Bounds on the lowest ²Σu⁺ and ⁴Σu⁺ levels of BHe₂⁶⁺ (line, R = 0.8 bohr)

Three electrons move in the continuum around fixed nuclei: He(1), B and He(2) lie on a line in that order, with spacing R, where R = 0.8. In atomic units Ĥ = h₁ + h₂ + h₃ + 1/r₁₂ + 1/r₁₃ + 1/r₂₃, with h = −∇²/2 − 2/r_He(1) − 5/r_B − 2/r_He(2). Energies omit the nuclear repulsion, 2·10/0.8 + 4/1.6 = 27.5. The point group is D∞h, of whose rotations about the z axis only multiples of 45° are used to sort the states. In each of the sectors ²Σu⁺ (transforming like z) and ⁴Σu⁺, the levels are E₀ ≤ E₁ ≤ …, with each multiplet counted once. Enclose E₀.

Bounds are rounded outwards (lower ones and ρ down, upper ones up). Percentage gaps come from the printed numbers.

The simplest bound unites the centres. With the hydrogen-like g_A = −∇²/2 − 9/r_A, h = (2/9)g_He(1) + (5/9)g_B + (2/9)g_He(2), so dropping the repulsion and filling each g's shells gives at least −91.125 for doublets (1s² 2s) and −60.75 for quartets (1s 2s 2p). The states of h below −2.01 are counted by the eigenvalues above 1 of its Birman–Schwinger kernel. Expanding that in 1950 Sturmians, with a bound on the rest, shows that eigenvalue number 31 is at most 0.953, so there are only 30: 6×σg + 4×σu + 4×πu + 2×πg + 2×δg + δu + φu. Gaussian orbitals |i⟩ approximate those, and σu + 3×σg + 2×πu + πg + δg more allow for correlation. Bounds on their residuals prove h ≥ Σ eᵢ|i⟩⟨i| − 2.01(1 − P), where P projects on all 42. These are the main ones used below, with their radius about the centre of charge, their mean inverse distance from each kind of centre (which shows where they sit) and their e:

orbital | √⟨r²⟩ | ⟨1/r_He(1)⟩ | ⟨1/r_B⟩ | e
1σg | 0.348 | 1.26 | 4.99 | −17.521
1σu | 0.838 | 1.70 | 1.48 | −9.006
2σg | 0.980 | 1.55 | 1.64 | −7.767
1πu | 0.872 | 1.01 | 1.51 | −6.955
3σg | 1.2 | 1.04 | 1.05 | −5.016
1πg | 1.4 | 0.89 | 0.90 | −4.350
2σu | 1.7 | 0.82 | 0.87 | −4.085
1δg | 1.5 | 0.70 | 0.82 | −3.840
4σg | 2.0 | 0.68 | 0.82 | −3.621
3σu | 1.8 | 0.79 | 0.70 | −2.870
4σu | 2.9 | 0.48 | 0.51 | −2.334

Without repulsion a configuration has its bare energy, the sum of its e. Bazley's projection restores part of the repulsion: by Cauchy–Schwarz, 1/r₁₂ is at least the operator that is (Q r₁₂ Q)⁻¹ on a set Q of orbital pairs and 0 elsewhere. One use of it is to split Ĥ into pairs, as half the sum of hᵢ + hⱼ + 2/rᵢⱼ. Each term is then above −24.085 (³Σu⁺) as a triplet and −29.814 (¹Σg⁺) as a singlet. That gives (3/4)(−24.085 − 29.814) ≥ −40.425 for doublets, which have on average 3/2 pairs of each kind, and (3/2)(−24.085) ≥ −36.128 for quartets, whose three pairs are all triplets. With the three projected repulsions kept together, a state with an electron outside P is only known to lie above the other two electrons' bound plus that electron's −2.01. That is a ceiling on the bounds, at −32.341 − 2.01 = −34.351 for doublets and −25.283 − 2.01 = −27.293 for quartets. With all pairs in Q, the sectors with the lowest bounds are:

sector | lowest configuration | bare | configurations | E₀ ≥
²Σu⁺ | (1σg)² 1σu | −17.521 − 17.521 − 9.006 = −44.048 | 1287 | −38.840
²Σg⁺ | (1σg)² 2σg | −17.521 − 17.521 − 7.767 = −42.809 | 1395 | −37.806
²Πu | (1σg)² 1πu | −17.521 − 17.521 − 6.955 = −41.997 | 2115 | −36.832
²Πg | (1σg)² 1πg | −17.521 − 17.521 − 4.350 = −39.392 | 1926 | −35.093
²Δg | (1σg)² 1δg | −17.521 − 17.521 − 3.840 = −38.882 | 1619 | −34.737
⁴Σu⁺ | 1σg 1σu 2σg | −17.521 − 9.006 − 7.767 = −34.294 | 571 | −31.207
⁴Πg | 1σg 1σu 1πu | −17.521 − 9.006 − 6.955 = −33.482 | 927 | −30.072
⁴Πu | 1σg 2σg 1πu | −17.521 − 7.767 − 6.955 = −32.243 | 977 | −29.054
⁴Σg⁺ | 1σg 1σu 2σu | −17.521 − 9.006 − 4.085 = −30.612 | 561 | −28.056
⁴Σg⁻ | 1σg (1πu)² | −17.521 − 6.955 − 6.955 = −31.431 | 513 | −28.043

The next bare energies in ²Σu⁺ are (1σg)² 2σu at −39.127, (1σg)² 3σu at −37.912 and (1σg)² 4σu at −37.376. The next bare energies in ⁴Σu⁺ are 1σg 1σu 3σg at −31.543, 1σg 1σu 4σg at −30.148 and 1σg 2σg 2σu at −29.373. With Q limited to pairs of the lowest orbitals (30 s in all), the ceiling and the first two levels' bounds are:

orbitals | ²Σu⁺ ceiling | E₀ ≥ | E₁ ≥ | ⁴Σu⁺ ceiling | E₀ ≥ | E₁ ≥
2 | −34.767 | −39.451 | −36.843 | −27.411 | −33.169 | −30.418
3 | −34.667 | −39.326 | −36.743 | −27.390 | −31.448 | −30.397
5 | −34.658 | −39.317 | −36.734 | −27.390 | −31.448 | −30.397
8 | −34.649 | −39.298 | −36.725 | −27.388 | −31.443 | −29.000
12 | −34.622 | −39.209 | −35.483 | −27.351 | −31.361 | −28.804
18 | −34.615 | −39.195 | −35.366 | −27.348 | −31.353 | −28.760
30 | −34.601 | −39.163 | −35.325 | −27.338 | −31.330 | −28.747
36 | −34.569 | −39.070 | −35.258 | −27.309 | −31.273 | −28.675
42 | −34.351 | −38.840 | −35.035 | −27.293 | −31.207 | −28.651

For a normalized ψ of K symmetrized correlated Gaussians, λ = ⟨Ĥ⟩ is an upper bound and r = (Ĥ − λ)ψ is the residual. If λ < ρ ≤ E₁, then (Ĥ − E₀)(Ĥ − ρ) ≥ 0, which gives Temple's E₀ ≥ λ − ‖r‖²/(ρ − λ). Even with half its kinetic energy, h is certified to stay above −32. So with T the electrons' kinetic energy and any s > 0, Ĥ + c ≥ (T + s)/2 for c = 96 + s/2. Dividing the product by Ĥ + c discounts the residual's short wavelengths, and gives the weighted bound E₀ ≥ λ − μ(ρ + c)/(ρ − λ) for a certified μ ≥ 2⟨r|(T + s)⁻¹|r⟩. Both norms are rounded up far enough to cover the rounding of λ.

²Σu⁺ has ρ = −35.04, s = 20 and c = 106:

K | λ | ‖r‖² | μ | Temple's bound | weighted bound | seconds
4 | −38.100 | 215 | 0.603 | −108.4 | −52.084 | 0.1
8 | −38.373 | 148 | 0.228 | −82.8 | −43.228 | 0.3
16 | −38.465 | 104 | 0.0919 | −68.9 | −40.370 | 0.8
32 | −38.500 | 54.7 | 0.0234 | −54.4 | −38.980 | 2.6
64 | −38.509 | 27.9 | 0.00554 | −46.56 | −38.623 | 11
128 | −38.5118 | 14.0 | 0.00108 | −42.55 | −38.5339 | 39
256 | −38.51222 | 7.10 | 0.000192 | −40.56 | −38.51615 | 170

In the last row ρ − λ = 3.47222, so the weighted bound subtracts 0.000192·70.96/3.47222 ≤ 0.00393.

⁴Σu⁺ has ρ = −28.651, s = 20 and c = 106:

K | λ | ‖r‖² | μ | Temple's bound | weighted bound | seconds
4 | −30.775 | 156 | 0.435 | −104.3 | −46.617 | 0.1
8 | −31.020 | 112 | 0.192 | −78.3 | −37.289 | 0.4
16 | −31.110 | 69.7 | 0.0652 | −59.5 | −33.161 | 0.9
32 | −31.140 | 39.3 | 0.0172 | −47.0 | −31.675 | 2.8
64 | −31.147 | 18.9 | 0.00362 | −38.72 | −31.260 | 12
128 | −31.1488 | 10.8 | 0.000748 | −35.48 | −31.1720 | 45
256 | −31.14912 | 5.35 | 0.000126 | −33.30 | −31.15303 | 150

In the last row ρ − λ = 2.49812, so the weighted bound subtracts 0.000126·77.349/2.49812 ≤ 0.00391.

Here are the lower bounds together. In brackets is each one's gap to the best upper bound, relative to the ionization energy (the ion's ground energy, from a separate trial function, less this level's upper bound: −32.080 + 38.512 = 6.432 for ²Σu⁺) and the mean electron repulsion (3.034 for ⁴Σu⁺).

method | ²Σu⁺ | ⁴Σu⁺
united centres | −91.125 (818%) | −60.75 (976%)
bare | −44.048 (86%) | −34.294 (104%)
pairs | −40.425 (30%) | −36.128 (164%)
Bazley, 42 orbitals | −38.840 (5.1%) | −31.207 (1.9%)
Temple | −40.56 (32%) | −33.30 (71%)
weighted | −38.51615 (0.061%) | −31.15303 (0.13%)
E₀ ∈ | [−38.51615, −38.51222] | [−31.15303, −31.14912]

⁴Σu⁺ − ²Σu⁺ is in [7.35919, 7.36703], and the first row whose bound on ⁴Σu⁺ proves that order is "bare". Adding 27.5 for the centres puts ²Σu⁺ above −11.017, at least 12.955 above separated ground-state B³⁺ + He⁺ + He²⁺ (at most −(5 − 5/16)² − 2 ≤ −23.972, by a screened 1s² trial function). Adding 27.5 for the centres puts ⁴Σu⁺ above −3.654, at least 12.846 above separated ground-state B⁴⁺ + He⁺ + He⁺ (−25/2 − 2 − 2 = −16.5). The lowest doublet is ²Σu⁺, as the same methods give ²Σg⁺ ≥ −37.806, ²Πu ≥ −36.832, ²Πg ≥ −35.093 and at least −34.737 in every other sector. The lowest quartet is ⁴Σu⁺, as the same methods give ⁴Πg ≥ −30.072, ⁴Πu ≥ −29.054, ⁴Σg⁺ ≥ −28.056 and at least −28.043 in every other sector. The last trial functions have these means, which are not bounds (Σ runs over the electrons or their pairs, and equivalent centres are averaged):

state | kinetic energy | r₁₂ | Σ1/rᵢⱼ | Σ1/r_He(1) | Σ1/r_B
²Σu⁺ | 25.975 | 0.809 | 5.208 | 4.195 | 10.583
⁴Σu⁺ | 22.689 | 1.20 | 3.034 | 4.432 | 7.829